An electron and a repulsive charge in a disc with a magnetic field: local-energy bounds

In effective atomic units, H = ½(−i∇ + A)² + 1/r acts in the 2D continuum region r < 5, with ψ = 0 at r = 5. The vector potential A_φ = 0.125r describes a uniform field B = 0.25. States go as e^(imφ). Bound E, the second level with m = 1, from both sides. Levels are counted within that sector.

Bounds, including intermediate ones, are rounded outwards (lower ones down, upper ones up). Gaps and shortfalls come from the printed numbers.

Here ½(m/r + A_φ)² = 0.5/r² + 0.125 + 0.0078125r². Since 1/r + 0.125 + 0.0078125r² ≥ 0.5, and the second level without it is at least 0.9843, E ≥ 1.484.

Put r = 5x and write the radial function as r f(x). On 0 < x < 1,
  Hf = [−64x f″ − 192f′ + (640 + 400x + 625x³)f]/(3200x).
The boundary condition is f(1) = 0. Any such f with one simple node and a bounded local energy e = Hf/f is the second eigenfunction of H − e, with eigenvalue 0, so E lies between the extremes of e. The node is put at x = 4/7. For e to stay finite, f needs f′(0) = (10/3)f(0) (the cusp), f″(1) = −3f′(1) and f″(4/7) = −(21/4)f′(4/7).

The simplest choice is f = 5712 + 19040x − 123485x² + 169692x³ − 78995x⁴ + 8036x⁵ = (1 − x)(4 − 7x)(1428 + 8687x − 9481x² + 1148x³). Then e = (3884736 − 1032912x − 433036x² + 1177715x³ − 1185125x⁴ + 143500x⁵)/(913920 + 5559680x − 6067840x² + 734720x³), which is least near x = 0.59 and greatest at x = 0, so 1.44 ≤ E ≤ 4.26.

Degree 6 allows:
  f = (1 − x)(4 − 7x)(12 + 73x + 81x² − 288x³ + 140x⁴) = 48 + 160x − 395x² − 1532x³ + 4295x⁴ − 3556x⁵ + 980x⁶,
  f′ = 160 − 790x − 4596x² + 17180x³ − 17780x⁴ + 5880x⁵,
  f″ = −790 − 9192x + 51540x² − 71120x³ + 29400x⁴,
  3200x·Hf = 323840x + 1281920x² − 7705600x³ + 10201440x⁴ − 3815275x⁵ − 1752700x⁶ + 3076375x⁷ − 2222500x⁸ + 612500x⁹,
  e = (16192 + 108624x − 114900x² + 4005x³ + 21325x⁴ − 36000x⁵ + 17500x⁶)/(7680 + 46720x + 51840x² − 184320x³ + 89600x⁴).
Expand both polynomials in x^j(1 − x)^(6 − j):
j | numerator | denominator | ratio
0 | 16192 | 7680 | 2.108
1 | 205776 | 92800 | 2.217
2 | 671100 | 400640 | 1.675
3 | 954485 | 643840 | 1.482
4 | 673060 | 430080 | 1.565
5 | 199337 | 113280 | 1.760
6 | 16746 | 11520 | 1.454
The denominators are positive, so f has no other zero and e is a weighted mean of the ratios. Rows 6 and 1, rounded outwards, prove 1.453 ≤ E ≤ 2.218.

The next level in the sector is Δ ≈ 1.16 higher. Polynomials that share a numerical solution's node, near x = 0.5852, are fitted to flatten e about its energy. Checked exactly, they give:
degree | lower | upper | gap/Δ | seconds
7 | 1.56 | 1.82 | 0.22 | 0.01
9 | 1.667 | 1.683 | 0.014 | 0.02
11 | 1.67459 | 1.67526 | 5.8e-4 | 0.03
13 | 1.674923 | 1.674951 | 2.4e-5 | 0.04
16 | 1.674936899 | 1.674936921 | 1.9e-8 | 0.08

At E ≈ 1.6749 the eigenfunction's series begins 1 + 3.33x − 5.52x² − 20.9x³ + 9.52x⁴ + 49.9x⁵, and f/48 begins 1 + 3.33x − 8.23x² − 31.9x³ + 89.5x⁴ − 74.1x⁵. The printed f of degree 6 has ⟨r⟩ ≈ 2.639, against 2.674 for the eigenfunction (both uncertified). Its bounds are 0.66 Δ apart, while its mean energy is only 0.0029 Δ above E (from unrounded values). With the node held at 4/7, the fit of degree 16 gives only 1.57 ≤ E ≤ 1.76, a gap of 0.16 Δ. The comparison bound falls short of the best upper bound by 0.16 Δ (potential's minimum).

Local-energy bounds on the lowest level at five values of m:
m | lower | upper
1 | 0.8742 | 0.8743
0 | 0.6630 | 0.6631
−1 | 0.6242 | 0.6243
−2 | 0.6970 | 0.6971
−3 | 0.8416 | 0.8417
So E lies above the lowest levels of m = 1, 0, −1, −2 and −3.